Sums of squares for the XXZ chain

Each site n ∈ ℤ has a spin ½, with Pauli matrices Xₙ, Yₙ, Zₙ, and

H = Σₙ [XₙXₙ₊₁ + YₙYₙ₊₁ + 0.75 ZₙZₙ₊₁].

Bound the ground-state energy per site, e, by writing H as a constant plus squares.

Bounds are rounded outwards (lower ones down, upper ones up), but values after ≈ are rounded to the nearest. Gaps come from the printed numbers, unless stated otherwise.

Term by term, e ≥ −2.75. Anticommuting terms do better: (X₁X₂ + Y₂Y₃)² = 2, which leaves 0.75Z₁Z₂, so e ≥ −0.75 − √2 ≥ −2.165.

A square A†A has a nonnegative mean, and a Pauli string's lies in [−1, 1]. Write ≃ for equality once summed over translates.
A = 6 + 4X₁X₂ + 3Y₂Y₃ + 2Z₂Z₃ has A†A = 65 + 48X₁X₂ − 12X₂X₃ + 36Y₂Y₃ + 24Z₂Z₃ ≃ 65 + 36X₁X₂ + 36Y₁Y₂ + 24Z₁Z₂.
The summand of H is then ≃ (1/36) A†A − 65/36 + (1/12) Z₁Z₂, so e ≥ −65/36 − 1/12 = −17/9 ≈ −1.8889.

A better choice:
B = 5 + 3X₁X₂ + Y₁Y₂ + 2Y₂Y₃ + 2Z₂Z₃ has B†B = 43 + 30X₁X₂ + 10Y₁Y₂ − 6Z₁Z₂ − 8X₂X₃ + 20Y₂Y₃ + 20Z₂Z₃ + 4Y₁Y₃ ≃ 43 + 22X₁X₂ + 30Y₁Y₂ + 14Z₁Z₂ + 4Y₁Y₃.
C = 10 + 7Y₁Y₂ + 5X₂X₃ − 2Y₂Y₃ + 4Z₂Z₃ has C†C = 194 + 140Y₁Y₂ + 116X₂X₃ − 80Y₂Y₃ + 100Z₂Z₃ − 28Y₁Y₃ ≃ 194 + 116X₁X₂ + 60Y₁Y₂ + 100Z₁Z₂ − 28Y₁Y₃.
The summand of H is then ≃ (7/270) B†B + (1/270) C†C − 11/6 + (1/60) Z₁Z₂, so e ≥ −11/6 − 1/60 = −37/20 ≈ −1.8500.

Matrix-product states of bond dimension χ give e ≤ −1.580 (χ = 2), −1.623 (χ = 4), −1.629 (χ = 8) and −1.630 (χ = 16 to 32). From its unrounded means, the best has ⟨B†B⟩ = 4.7 and ⟨C†C⟩ = 24. With their weights these contribute 0.122 + 0.089 = 0.211 to its excess of about 0.220 over −37/20, and the leftover strings the rest. The best product state found has −1.000, which puts the correlation energy at about 0.630. Gaps to −1.630 below are fractions of that.

A semidefinite program finds the best squares built from all strings, of limited length, in a window of sites, with leftover terms of H bounded by their size:

most factors | most sites spanned | window | strings | e ≥ | gap | time
1 | 1 | 4 | 13 | −2.75 | 178% | 0.02 s
1 | 1 | 12 | 37 | −2.75 | 178% | 0.02 s
2 | 2 | 4 | 40 | −1.839 | 33% | 0.02 s
2 | 2 | 10 | 112 | −1.677 | 7.5% | 0.06 s
2 | 3 | 6 | 100 | −1.722 | 15% | 0.06 s
3 | 3 | 4 | 112 | −1.839 | 33% | 0.05 s
3 | 3 | 6 | 208 | −1.719 | 14% | 0.2 s
2 | 3 | 10 | 184 | −1.675 | 7.1% | 0.2 s
3 | 3 | 8 | 304 | −1.680 | 7.9% | 0.8 s
3 | 3 | 12 | 496 | −1.655 | 4.0% | 6 s
3 | 4 | 6 | 397 | −1.719 | 14% | 0.6 s
4 | 4 | 6 | 640 | −1.719 | 14% | 2 s

So −1.655 ≤ e ≤ −1.630. The lower bound comes from the row (3, 3, 12), by a separate certificate that is not printed. The row (2, 3, 10) falls from −1.675 to −1.690 when the squares may not use Zₙ anywhere, −1.686 without YₙXₙ₊₁ and −1.686 without XₙYₙ₊₁. Dropping Yₙ, Xₙ, XₙZₙ₊₁, ZₙXₙ₊₁ or YₙZₙ₊₁ alone widens its unrounded gap by under 3%. Other strings, which it uses no more than these, were not tested.

uncertified mean | best row's optimum | trial state
XₙXₙ₊₁ | −0.616 | −0.611
YₙYₙ₊₁ | −0.616 | −0.611
ZₙZₙ₊₁ | −0.563 | −0.545
YₙYₙ₊₂ | 0.289 | 0.280